Three-index conditions on a few orbitals: triplet RhH at 2.2 Å, (8e, 6o)

The bond is stretched from 1.55 to 2.2 Å. H is the Coulomb Hamiltonian of 8 electrons in the 6 natural orbitals of a ³A₁ CASSCF/def2-SVP (core potential on Rh) solution, with 5 inner orbitals (2 a₁, 1 a₂, 1 b₁, 1 b₂) kept full. This finite model is defined by its integrals in double precision, and its lower bounds say nothing about the continuum.

Orbitals (C2v labels; main atomic weights):
1 (b₁), 2 (b₂): Rh 4dπ
3 (a₁): σ; H 1s 67%, Rh 5s 24%
4 (a₁): Rh 4dδ
5 (a₁): Rh 4dσ
6 (a₁): σ*; Rh 5s 60%, H 1s 31%

The determinant Φ with occupations |222110⟩ and unpaired spins up lies at −110.2279 hartree. E is H's lowest triplet eigenvalue, in millihartree (mEh) from there, and −E will be called the correlation energy. On which orbitals must T1 and T2′ be imposed to mend the DQG lower bound?

Energy bounds are rounded outwards (lower ones down, upper ones up). The gaps and percentages that follow come from the printed numbers, and are rounded up where marked ≤.

⟨H⟩ is linear in the one- and two-electron density matrices (the moments), so its minimum under conditions that every state obeys is a lower bound, here certified in interval arithmetic. The minimizing moments are called the optimum. With annihilators a, occupations n = a†a and their total N, ⟨B†B⟩ ≥ 0 for any linear combination B of monomials aa (D), a†a† (Q) or a†a (G). For aaa (T1) or a†aa (T2), the three-electron terms cancel in ⟨B†B + BB†⟩ ≥ 0. T2′ is ⟨B†B + CC†⟩ ≥ 0, where C is of type a†aa and B adds single annihilators to it. With S_z = S = 1, the sum rules are ⟨X(N↑ − 5)⟩ = ⟨X(N↓ − 3)⟩ = ⟨XS₊⟩ = 0 for X = 1 or a†a.

Full CI (27 ³A₁ functions) gives a state Ψ with the leading weights |222110⟩ 0.935, |220112⟩ 0.048, |221111⟩ 0.015, |221102⟩ 0.00080, |220121⟩ 0.00037, |202211⟩ 0.00027 and occupations 1.999, 1.999, 1.888, 1.001, 1.000, 0.113. Ψ proves E ≤ −30.2343 and is numerically exact, so a lower bound's gap to that is its own slack. DQG gives E ≥ −30.2931 in 0.1 s, a gap of 0.0588 mEh, or 0.19% of the correlation energy.

Restricted to k orbitals, T1 and T2′ are matrices with one row for each operator, or C(2k,3) + 2k C(2k,2) + 2k rows. The DQG optimum, with (uncertified) occupations 1.998, 1.998, 1.888, 1.001, 1.001, 0.114, violates them by over 10⁻⁵ on 1 of the 15 pairs, 8 of the 20 triples and 15 of the 15 quadruples of orbitals. An eigenvalue is the least value of a condition's mean square over B with coefficients of norm 1. Each line below adds the conditions on one of the most violated sets to DQG, or on all sets of a size at once, as separate matrices.
orbitals | rows | lowest eigenvalue | E ≥ | DQG gap closed
{3,6} | 32 | −0.00005 | −30.2907 | 4.1%
{3,5,6} | 116 | −0.00016 | −30.2806 | 21%
{1,4,5} | 116 | −0.00014 | −30.2909 | 3.7%
{2,4,5} | 116 | −0.00014 | −30.2909 | 3.7%
{1,4,5,6} | 288 | −0.00047 | −30.2847 | 14%
{2,4,5,6} | 288 | −0.00047 | −30.2847 | 14%
{1,2,3,6} | 288 | −0.00021 | −30.2737 | 33%
{1,3,5,6} | 288 | −0.00019 | −30.2711 | 37%
all pairs | 480 | – | −30.2907 | 4.1%
all triples | 2320 | – | −30.2715 | 37%
all quadruples | 4320 | – | −30.2420 | 87%

Now grow the best of those quadruples, 1 [Rh 4dπ], 3 [σ], 5 [Rh 4dσ] and 6 [σ*], by adding each time the orbital that exposes the lowest eigenvalue. The DQG optimum violates T1 on the set. For B = a₆↓a₆↑a₃↓ (braces are anticommutators), {B†, B} = n₃↓n₆↑n₆↓ + (1−n₃↓)(1−n₆↑)(1−n₆↓) = 1 − n₃↓ − n₆↑ − n₆↓ + n₃↓n₆↑ + n₃↓n₆↓ + n₆↑n₆↓ has the mean 0.00011 in Ψ, but −0.00004 in that optimum. With 288 rows on {1,3,5,6} (0.3 s), E ≥ −30.2711: 37% of the DQG gap is closed.

Adding orbital 2 or 4 would expose an eigenvalue of −0.00020 or −0.00039, so 4 [Rh 4dδ] is next. The previous optimum violates T1 on the enlarged set. Take B₁ = a₆↓a₅↓a₁↑, B₂ = a₅↓a₄↓a₁↑ and B₃ = a₆↓a₄↓a₁↑.
rounded mean of | Ψ | optimum
{B₁†, B₁} = n₁↑n₅↓n₆↓ + (1−n₁↑)(1−n₅↓)(1−n₆↓) = 1 − n₁↑ − n₅↓ − n₆↓ + n₁↑n₅↓ + n₁↑n₆↓ + n₅↓n₆↓ | 0.000272 | 0.000197
{B₂†, B₂} = n₁↑n₄↓n₅↓ + (1−n₁↑)(1−n₄↓)(1−n₅↓) | 0.000073 | 0.000166
{B₃†, B₃} = n₁↑n₄↓n₆↓ + (1−n₁↑)(1−n₄↓)(1−n₆↓) | 0.000061 | 0.000100
{B₁†, B₂} = −[n₁↑n₅↓ − (1−n₁↑)(1−n₅↓)]a†₆↓a₄↓ = (1 − n₁↑ − n₅↓)a†₆↓a₄↓ | −0.000113 | −0.000144
{B₁†, B₃} = [n₁↑n₆↓ − (1−n₁↑)(1−n₆↓)]a†₅↓a₄↓ = −(1 − n₁↑ − n₆↓)a†₅↓a₄↓ | −0.000109 | −0.000018
{B₂†, B₃} = [n₁↑n₄↓ − (1−n₁↑)(1−n₄↓)]a†₅↓a₆↓ = −(1 − n₁↑ − n₄↓)a†₅↓a₆↓ | 0.000024 | −0.000127
For B = B₁ + B₂ + B₃, the last column gives ⟨B†B + BB†⟩ = 0.000197 + 0.000166 + 0.000100 − 2×0.000144 − 2×0.000018 − 2×0.000127 = −0.000115, against 0.000010 in Ψ.
The previous optimum violates T2′ on the enlarged set. Take B₁ = a†₁↑a₅↓a₄↓, B₂ = a†₆↑a₅↓a₁↓ and B₃ = a†₆↑a₄↓a₁↓.
rounded mean of | Ψ | optimum
{B₁†, B₁} = (1−n₁↑)n₄↓n₅↓ + n₁↑(1−n₄↓)(1−n₅↓) = n₁↑ − n₁↑n₄↓ − n₁↑n₅↓ + n₄↓n₅↓ | 0.99065 | 0.99020
{B₂†, B₂} = n₁↓n₅↓(1−n₆↑) + (1−n₁↓)(1−n₅↓)n₆↑ | 0.00035 | 0.00042
{B₃†, B₃} = n₁↓n₄↓(1−n₆↑) + (1−n₁↓)(1−n₄↓)n₆↑ | 0.00009 | 0.00020
{B₁†, B₂} = [n₅↓ + (1−n₅↓)]a†₄↓a†₆↑a₁↓a₁↑ = a†₄↓a†₆↑a₁↓a₁↑ | −0.01567 | −0.01721
{B₁†, B₃} = −[n₄↓ + (1−n₄↓)]a†₅↓a†₆↑a₁↓a₁↑ = −a†₅↓a†₆↑a₁↓a₁↑ | 0.00645 | 0.00805
{B₂†, B₃} = [n₁↓(1−n₆↑) − (1−n₁↓)n₆↑]a†₅↓a₄↓ = (n₁↓ − n₆↑)a†₅↓a₄↓ | −0.00011 | 0.00024
For B = B₁ + 26B₂ − 25B₃, the last column gives ⟨B†B + BB†⟩ = 0.99020 + 676×0.00042 + 625×0.00020 − 52×0.01721 − 50×0.00805 − 1300×0.00024 = −0.21030, against 0.28916 in Ψ. With 580 rows on {1,3,4,5,6} (1 s), E ≥ −30.2440: 84% of the DQG gap is closed.

Orbital 2 [Rh 4dπ] comes last. The previous optimum violates T1 on the enlarged set. Take B₁ = a₂↓a₂↑a₁↓, B₂ = a₄↑a₃↓a₁↓ and B₃ = a₆↑a₄↓a₁↓.
rounded mean of | Ψ | optimum
{B₁†, B₁} = n₁↓n₂↑n₂↓ + (1−n₁↓)(1−n₂↑)(1−n₂↓) = 1 − n₁↓ − n₂↑ − n₂↓ + n₁↓n₂↑ + n₁↓n₂↓ + n₂↑n₂↓ | 0.99919 | 0.99924
{B₂†, B₂} = n₁↓n₃↓n₄↑ + (1−n₁↓)(1−n₃↓)(1−n₄↑) | 0.93895 | 0.93857
{B₃†, B₃} = n₁↓n₄↓n₆↑ + (1−n₁↓)(1−n₄↓)(1−n₆↑) | 0.00176 | 0.00161
{B₁†, B₂} = [n₁↓ + (1−n₁↓)]a†₂↑a†₂↓a₄↑a₃↓ = a†₂↑a†₂↓a₄↑a₃↓ | 0.00063 | 0.00064
{B₁†, B₃} = [n₁↓ + (1−n₁↓)]a†₂↑a†₂↓a₆↑a₄↓ = a†₂↑a†₂↓a₆↑a₄↓ | 0.01567 | 0.01644
{B₂†, B₃} = [n₁↓ + (1−n₁↓)]a†₃↓a†₄↑a₆↑a₄↓ = a†₃↓a†₄↑a₆↑a₄↓ | 0.03676 | 0.03657
For B = B₁ + 2B₂ − 47B₃, the last column gives ⟨B†B + BB†⟩ = 0.99924 + 4×0.93857 + 2209×0.00161 + 4×0.00064 − 94×0.01644 − 188×0.03657 = −0.10795, against 0.26149 in Ψ.
The previous optimum violates T2′ on the enlarged set. Take B₁ = a†₂↑a₅↓a₄↓ and B₂ = a†₆↑a₅↓a₂↓.
rounded mean of | Ψ | optimum
{B₁†, B₁} = (1−n₂↑)n₄↓n₅↓ + n₂↑(1−n₄↓)(1−n₅↓) = n₂↑ − n₂↑n₄↓ − n₂↑n₅↓ + n₄↓n₅↓ | 0.99065 | 0.99071
{B₂†, B₂} = n₂↓n₅↓(1−n₆↑) + (1−n₂↓)(1−n₅↓)n₆↑ | 0.00035 | 0.00018
{B₁†, B₂} = [n₅↓ + (1−n₅↓)]a†₄↓a†₆↑a₂↓a₂↑ = a†₄↓a†₆↑a₂↓a₂↑ | 0.01567 | 0.01644
In the last column the cross term's size exceeds the Cauchy–Schwarz limit √(0.99071×0.00018) = 0.01335. For B = B₁ − 45B₂, ⟨B†B + BB†⟩ = 0.99071 + 2025×0.00018 − 90×0.01644 = −0.12439, against 0.28910 in Ψ. With 1,024 rows on {1,2,3,4,5,6} (1.3 s), E ≥ −30.2344: 99.8% of the DQG gap is closed, and 0.0001 mEh (≤ 0.00034% of the correlation energy) is left.

Leaving one orbital out loses part of the full gain, from DQG to T1 and T2′ on all orbitals:
orbital | occupation in Ψ | E ≥ | share of the full gain lost
1 [Rh 4dπ] | 1.999 | −30.2440 | 16%
2 [Rh 4dπ] | 1.999 | −30.2440 | 16%
3 [σ] | 1.888 | −30.2679 | 57%
4 [Rh 4dδ] | 1.001 | −30.2480 | 23%
5 [Rh 4dσ] | 1.000 | −30.2635 | 50%
6 [σ*] | 0.113 | −30.2804 | 78%

So 5 of the 6 orbitals, with 57% of the rows, bring 84% of what all 6 gain.